A ±J spin glass on the NbO net, repeating every 24 sites

The infinite NbO net consists of the integer points (x, y, z) with one or two odd coordinates, with metric R² = x² + y² + z². Spins σ = ±1 have H = −Σ J σσ′, with bonds on the pairs at R² = 1. The couplings have periods (2,2,2), (2,−2,2) and (−2,2,2). A cell's sites are a (1,0,0), b (0,1,0), c (2,−1,1), d (0,0,1), e (1,0,1), f (0,1,1), g (2,1,1), h (−1,2,1), i (1,2,1), j (1,−1,2), k (1,0,2), l (3,0,2), m (−1,1,2), n (0,1,2), o (1,1,2), p (2,1,2), q (1,2,2), r (0,3,2), s (0,0,3), t (2,0,3), u (2,1,3), v (0,2,3), w (1,2,3), x (1,1,4). Two letters name a bond, which may cross into the next cell. Unless listed, J = 1.

Sample 1: J = −1 on ae, cs, cv, de, ek, ev, gp, gr, gs, gv, ht, is, ko, lw, no, op, oq, qw, rx.
Sample 2: J = −1 on ae, ah, am, de, ev, ft, gp, hk, hs, ht, is, it, jq, ko, lm, mp, pu, qw.
Sample 3: J = −1 on ae, am, bc, bj, cs, de, df, gp, gr, gs, hs, ht, il, iq, is, it, jq, ko, lx, mn, no, op, qw, ru, vw.
Sample 4: J = −1 on am, bj, bx, cv, ek, ft, gs, jk, jq, lw, lx, mp, pu.

Bound each sample's ground-state energy per cell, E₀, over all configurations of the infinite lattice.

Per cell, E = −S + 2W, where S is the sum of the strengths |J|, and W is that sum over the broken (positive) terms. A loop with a negative product of J is frustrated: it must break a bond. If such loops are weighted so that those through each term add to at most its strength, their total weight is at most W. Those tried here repeat no letter, and loops must close in the infinite lattice.

Sample 1 has S = 48. Its shortest candidates have 6 terms (aevcnm, aevgrx, ahscbx, ahtfnm, bcvekj, bfdwqj, bfthkj, cnokhs, dfnmlw, dupoqw, gpmlwv, gpoqis, grjqwv, hkoput), and the best weights give W ≥ 5.
The certificate puts weight 1 on bcvekj, cnokhs, dfnmlw, grjqwv, gpoqis. So E₀ ≥ −48 + 2·5 = −38.
Setting σ = −1 only on c, e, h, l, m, o, p, t, u, v, w, and reversing all spins with each step of (2,2,2), (2,−2,2) or (−2,2,2), breaks bj, cs, gv, mn, op, so W = 5 and E₀ = −38. A ground state can break terms with spare strength only at zero density, and here these are ae, ah, am, ax, bf, bx, de, du, ft, ht, il, it, lx, mp, pu, ru, rx, tu.

Sample 2 has S = 48. Its shortest candidates have 6 terms (aedupm, aevcnm, ahsgpm, bcvekj, bfthkj, cnokhs, cnoqwv, dekjru, dfnmlw, ekopgv, gpmlwv, grxlis), and the best weights give W ≥ 6.
The certificate puts weight 1 on aedupm, bfthkj, cnoqwv, dfnmlw, ekopgv, grxlis. So E₀ ≥ −48 + 2·6 = −36.
Setting σ = −1 only on e, f, h, i, m, n, o, p, q breaks bf, cn, df, ek, il, mp, so W = 6 and E₀ = −36. Strength is spare on ah, ax, bc, bx, cs, hs, iq, it, jq, jr, ru, tu.

Sample 3 has S = 48. Its shortest candidates have 6 terms (aedfbx, aedupm, aevcnm, ahscbx, ahtfnm, bcvwlx, bftilx, cnoqwv, ekopgv, fnoqit, gpoqis, grjkhs, grxlis, hkoput), and the best weights give W ≥ 5.
The certificate puts weight 1 on ahscbx, aedupm, cnoqwv, ekopgv, grxlis. So E₀ ≥ −48 + 2·5 = −38.
Setting σ = −1 only on a, d, h, i, l, m, p, r, s, t, u, w, and reversing all spins with each step of (2,−2,2), breaks am, bx, gs, ko, no, so W = 5 and E₀ = −38. Strength is spare on bf, bj, df, dw, fn, ft, hk, ht, iq, it, jk, jq, jr, lm, lw, mn, ru, tu.

Sample 4 has S = 48. Its shortest candidates have 6 terms (aedfbx, aedupm, ahscbx, ahsgpm, bfthkj, bftilx, cnoqwv, dekonf, dfnmlw, dupoqw, ekopgv, fnoqit, gpoqis, grjqwv, hkoput, iqjrut), and the best weights give W ≥ 7.
The certificate puts weight 1 on ahscbx, aedupm, bfthkj, cnoqwv, dfnmlw, ekopgv, iqjrut. So E₀ ≥ −48 + 2·7 = −34.
Setting σ = +1 only on b, c, f, i, k, l, m, n, o, q, s breaks df, hk, hs, it, op, pu, qw, so W = 7 and E₀ = −34. Strength is spare on gr, gs, il, is, lx, rx.

All this took 0.5 s, with the cell's loops already listed.